Lowest level of a dodecomino with free, attractive and repulsive walls

· A B · ·
· C D E F
G H I J ·
K · · L ·

In the union of these 12 unit squares, a particle has the energy ∫|∇ψ|² + ∮αψ², so that ∂ψ/∂n + αψ = 0 on the boundary. Here α = 1 along the top of G; α = −2 along the left of GK and the bottom of F; and α = 0 (free, or Neumann) on every other wall. Bound the lowest eigenvalue λ, in the continuum, and decide its sign. Where is the coarse lower bound's slack?

Bounds are rounded outwards (lower ones down, upper ones up). Gaps come from the printed numbers.

A constant ψ gives λ ≤ (1×1 − 2×3)/12 = −5/12. Along a straight run of squares, the energy per unit probability is at least the lowest level of an interval with the same length and end coefficients.

direction | runs | length | α at the ends | level ≥
along x | AB | 2 | 0, 0 | 0
along x | CDEF | 4 | 0, 0 | 0
along x | GHIJ | 4 | −2, 0 | −4.001
along x | K | 1 | −2, 0 | −4.266
along x | L | 1 | 0, 0 | 0
along y | ACH, BDI, EJL | 3 | 0, 0 | 0
along y | F | 1 | −2, 0 | −4.266
along y | GK | 2 | 0, 1 | 0.289

No square's two runs are cheaper than F's, so slicing gives λ ≥ −4.266.

From above, try a piecewise bilinear ψ with these corner values:

 ·  0  0  0  ·  ·
 ·  0  0  0  0  0
 8  1  0  0  0  0
15  2  0  0  0  ·
17  4  ·  0  0  ·

Summed over A to L, ∫|∇ψ|² = (0 + 0 + 4 + 0 + 0 + 0 + 732 + 16 + 0 + 0 + 1038 + 0)/6 = 895/3 and ∫ψ² = (0 + 0 + 4 + 0 + 0 + 0 + 1878 + 28 + 0 + 0 + 3768 + 0)/36 = 2839/18. The integral of ψ² is 1178/3 where α = −2 and 73/3 where α = 1. So λ ≤ −8328/2839 ≤ −2.933.

Hersch's method gives each shared edge its own number p, and adds p∫ψ² over that edge to the energy on one side and −p∫ψ² on the other, which changes nothing in total. Each square then separates into intervals with these Robin coefficients at their ends (α at walls), and λ is at least the lowest square's level. The table gives each interval's two coefficients and its ground state, with rounded constants and coordinates measured within the square, and adds up the exact levels, each rounded down.

square | x ends: ground state | y ends: ground state | level ≥
A | (0, 0.54): cos(0.675x) | (−2.01, 0): cosh(2.07(1−y)) | 0.455 − 4.304 = −3.849
B | (−0.54, 0): cosh(0.808(1−x)) | (−1.7, 0): cosh(1.80(1−y)) | −0.653 − 3.227 = −3.880
C | (0, 2.03): cos(1.08x) | (−2.24, 2.01): cosh(2.24(1−y) + 1.5) | 1.169 − 5.030 = −3.861
D | (−2.03, 1.69): cosh(2.04(1−x) + 1.2) | (−0.49, 1.7): sin(0.517(1−y) + 0.30) | −4.148 + 0.267 = −3.881
E | (−1.69, −0.44): cosh(1.84(1−x) − 0.24) | (−0.44, 0): cosh(0.716(1−y)) | −3.372 − 0.513 = −3.885
F | (0.44, 0): cos(0.618(1−x)) | (−2, 0): cosh(2.07(1−y)) | 0.382 − 4.266 = −3.884
G | (−2, 2.26): sinh(2.00(1−x) + 1.4) | (−0.44, 1): sin(0.318(1−y) + 0.31) | −3.982 + 0.101 = −3.881
H | (−2.26, 2.07): cosh(2.26(1−x) + 1.6) | (0, 2.24): cos(1.11y) | −5.118 + 1.233 = −3.885
I | (−2.07, 2.31): sinh(2.07(1−x) + 1.4) | (0, 0.49): cos(0.648y) | −4.270 + 0.419 = −3.851
J | (−2.31, 0): cosh(2.35(1−x)) | (1.89, 0.44): cos(1.30y − 0.97) | −5.533 + 1.681 = −3.852
K | (−2, 0): cosh(2.07(1−x)) | (0, 0.44): cos(0.618y) | −4.266 + 0.382 = −3.884
L | (0, 0): 1 | (0, −1.89): cosh(1.97y) | −3.864

Hence λ ≥ −3.885, set by E and H. Subdividing tightens this. Each row below uses the optimal p on its grid for the lower bound, and Rayleigh–Ritz with piecewise biquadratic functions for the upper one. The best trial state's kinetic energy is 3.71. Graded parts grow as 1:3:5:… from both ends.

parts per side | numbers p | functions | lower | upper | gap/kinetic energy | time
1 | 14 | 69 | −3.883 | −3.814 | 1.9% | 9 ms
2 equal | 76 | 233 | −3.878 | −3.865 | 0.35% | 30 ms
4 graded | 344 | 849 | −3.8732 | −3.8703 | 0.078% | 50 ms
8 graded | 1456 | 3233 | −3.87192 | −3.87134 | 0.016% | 0.2 s
16 graded | 5984 | 12609 | −3.87158 | −3.87143 | 0.0040% | 0.7 s

The attraction pulls λ below zero, which the constant trial state is the first to prove.

With undivided squares, the best p makes all 12 levels equal, and their Lagrange multipliers act as probabilities. On the best trial state the 12 inequalities have a total slack of −3.87143 − (−3.883) ≈ 0.012. The shares, uncertified, are:

square | multiplier | trial probability | slack
K | 68.4% | 68.4% | 51.9%
G | 31.1% | 31.0% | 36.3%
H | 0.5% | 0.6% | 7.6%
C | <0.1% | <0.1% | 4.1%
the other eight together | <0.1% | <0.1% | 0.1%